Ground state of 3 logarithmic charges on the interval (−1, 3) beside 3 fixed charges

3 classical unit charges move on the interval (−1, 3), with the pair energy −ln|x − x′|. Each also has the energy U(x) = −ln|x + 1| − 2 ln|x| − 3 ln|x − 3|, from a charge 1 fixed at −1, a charge 2 fixed at 0 and a charge 3 fixed at 3. Find the lowest energy E₀, and how many charges lie on each side of 0.

Bounds, including the cost of any other n, are rounded outwards (lower ones down, upper ones up). Gaps come from the printed bounds.

With the order fixed, and the number n of charges left of 0, every term is convex, so the energy lies above its tangent plane and a stationary point is that sector's minimum. Following Stieltjes, let y = Π(x − x_i). The force on x_i from the other mobile charges is y″/(2y′), and must equal U′ = −1/(x + 1) − 2/x − 3/(x − 3). So (x³ − 2x² − 3x)y″ + (12x² − 8x − 12)y′ vanishes at all 3 zeros of y, and is a multiple of y. The leading power fixes the factor as 42x + λ, with λ still free.

Moving 42xy to the left leaves a tridiagonal eigenvalue problem for λ:
1 ↦ −42x
x ↦ −30x² − 8x − 12
x² ↦ −16x³ − 20x² − 30x
x³ ↦ −36x³ − 54x²
The leading minors of λ minus this matrix, by the three-term recursion, are
λ
λ² + 8λ − 504
λ³ + 28λ² − 1244λ − 10080
λ⁴ + 64λ³ − 1100λ² − 61776λ + 72576

The last has 4 real roots. Each gives a y with a different n, as isolating its zeros in interval arithmetic shows, so every sector is covered. Σx and E use the unrounded zeros.
λ | Σx | zeros | n | E, at least
−66.286 | −1.893 | −0.89, −0.655, −0.348 | 3 | −1.4575
−30.257 | 0.359 | −0.848, −0.521, 1.727 | 2 | −7.0235
1.153 | 2.322 | −0.767, 1.122, 1.967 | 1 | −8.876159
31.39 | 4.212 | 0.7, 1.399, 2.112 | 0 | −7.1973
Each sector attains its E, so −8.876159 ≤ E₀ ≤ −8.876158, with n = 1. Any other n costs at least 1.6 more. For n = 1, y ≈ x³ − 2.322x² − 0.1627x + 1.694.

Cluster bounds, for comparison. Averaging over all subsets of m charges, E is 6/(m(m − 1)) times the mean energy of a subset in the weaker field tU, with t = (m − 1)/2. The same equation gives a subset's minimum. The last column is the gap per pair, relative to the unit coupling.
m | t | best positions | minimum | factor | lower bound | gap
2 | 1/2 | −0.763, 1.717 | −3.31988 | 3 | −9.960 | 36%